Linear HHeH³⁺ along a magnetic field of 4.7e7 T

Nuclei of charges 1, 2 and 1 are fixed on the z axis at −0.5, 0 and 0.5, at distances r₁, r₂ and r₃ from the electron. In atomic units the nonrelativistic electron has H = ½(p + A)² − 100 − 1/r₁ − 2/r₂ − 1/r₃, with A = 100(−y, x, 0), so B = 200, and the lowest Landau level is at 0. In the 3D continuum, enclose E, the lowest level with L_z = −1.

Bounds, including those on constants and percentages, are rounded outwards (lower ones down, upper ones up), as are the least and greatest depths. Gaps and percentages come from the printed numbers.

A share 0.14 of p²/2 holds the united charge's level n = 2 at −2/0.14, and lowers the Landau level by 200(1 − √0.86) ≈ 14.53, so E ≥ −28.9.

The Landau level n costs 200n. Let Vₙ(z) be the attraction's element between levels 0 and n. A unit charge at the origin has V₀ = 10·[(1 − 2ζ²)g + 2ζ]/2, with ζ = 10·|z| and g = √π exp(ζ²) erfc ζ. That peaks at ½√(100π) ≤ 8.87, where (Vₙ/V₀)² = 1/8, 3/64 and 25/1024 for n = 1, 2, 3, and falls as 1/|z| − 0.01/|z|³. On n ≥ 1, a computed matrix norm gives 1/r ≤ 0.73n√B, so the attraction uses at most 4·0.73/√200 ≤ 0.21 of those levels' cost. Completing the square on them puts E between the lowest levels of the 1D wells V₀ (of all the nuclei) and
  W = V₀ + Y/0.79,  Y = Σ Vₙχₙ over all n ≥ 1.
Freezing z gives χₙ = Vₙ/(200n), and Schur's test allows the smoothed χₙ = (200n + ½p_z²)⁻¹Vₙ. The table's Y is summed from unrounded Vₙ.
z | axial attraction | V₀ | V₁ | V₂ | frozen Y | smoothed Y
0 | ∞ | 21.6 | 6.36 | 3.8 | 0.27 | 0.20
0.25 | 13.3 | 11.9 | 0.814 | 0.13 | 0.0034 | 0.0043
0.5 | ∞ | 13.7 | 3.24 | 1.9 | 0.069 | 0.051
0.525 | 44.8 | 13.1 | 2.86 | 1.6 | 0.051 | 0.041
0.55 | 24.6 | 12.2 | 2.25 | 1.1 | 0.029 | 0.027
0.6 | 14.2 | 10.4 | 1.29 | 0.47 | 0.0090 | 0.010
0.7 | 8.69 | 7.79 | 0.463 | 0.092 | 0.0011 | 0.0014
1 | 4.67 | 4.57 | 0.0636 | 0.0032 | 2.0e-5 | 2.2e-5
2.5 | 1.63 | 1.63 | 0.00203 | 7.1e-6 | 2.1e-8 | 2.1e-8

The nodes of u″ = −q²u, q² = 2(depth + ε), count the levels below ε. Take ε = −14.1 with the frozen W's greatest depth in each step, and ε = −12.1 with V₀'s least. Start from u′(0) = 0, by symmetry, and carry q and u′/u unrounded.
z | greatest | q | final u′/u | least | q | final u′/u
0 to 0.04 | 22 | 3.97 | −0.637 | 19.9 | 3.95 | −0.629
0.04 to 0.06 | 20.2 | 3.49 | −0.893 | 18.7 | 3.63 | −0.905
0.06 to 0.09 | 18.9 | 3.10 | −1.21 | 16.9 | 3.10 | −1.23
0.09 to 0.12 | 17.1 | 2.45 | −1.45 | 15.4 | 2.57 | −1.48
0.12 to 0.16 | 15.5 | 1.67 | −1.66 | 13.8 | 1.84 | −1.72
0.16 to 0.21 | 13.9 | 0.632i | −1.78 | 12.5 | 0.894 | −1.92
0.21 to 0.3 | 12.6 | 1.73i | −1.80 | 11.4 | 1.18i | −2.17
0.3 to 0.43 | 12.7 | 1.67i | −1.88 | 11.4 | 1.18i | −2.77
0.43 to 0.54 | 13.9 | 0.632i | −2.31 | 12.5 | 0.894 | −4.12
0.54 to 0.66 | 12.7 | 1.67i | −2.72 | 8.64 | 2.63i | −6.34
Beyond 0.66 the depths 8.67 and 0 add a node if u′/u < −3.30 and −4.92. With 0 and 1 nodes in z > 0, −14.1 ≤ E ≤ −12.1.

With fine steps, and χ₁ to χ_N smoothed and used in the trial f(z)(|0⟩ + Σχₙ|n⟩):
N | lower | upper | gap/binding | seconds
0 | −13.125 | −13.058 | 0.51% | 0.5
1 | −13.119 | −13.094 | 0.19% | 0.5
3 | −13.118 | −13.100 | 0.14% | 0.5
10 | −13.118 | −13.101 | 0.13% | 0.5
40 | −13.118 | −13.101 | 0.13% | 0.6
Relative gaps use the electron's binding energy at the best upper bound, 13.101, or about 356 eV. The adiabatic approximation, which keeps V₀ alone, has its level between −13.060 and −13.058. So the fine steps account for a gap of at most 0.016%, and that approximation misses between 0.31% and 0.46% of the binding. The binding energy is overstated 2.2 times by the shared kinetic energy.

The adiabatic state has ⟨V₀⟩ ≈ 14.7 and √⟨z²⟩ ≈ 0.288 (uncertified), and rms distance from the axis √(4/200) ≈ 0.141.

At spacing R the nuclei repel with (9/2)/R:
R | E from | to | total from | to
0.125 | −18.39 | −18.33 | 17.61 | 17.67
0.25 | −16.29 | −16.26 | 1.71 | 1.74
0.375 | −14.50 | −14.47 | −2.50 | −2.47
0.5 | −13.12 | −13.10 | −4.12 | −4.10
0.75 | −11.36 | −11.34 | −5.36 | −5.34
1 | −10.43 | −10.41 | −5.93 | −5.91
2 | −9.26 | −9.23 | −7.01 | −6.98
These points don't bracket a minimum. A lone He⁺ with L_z = −1 has its lowest level between −8.24 and −8.22, below every total here.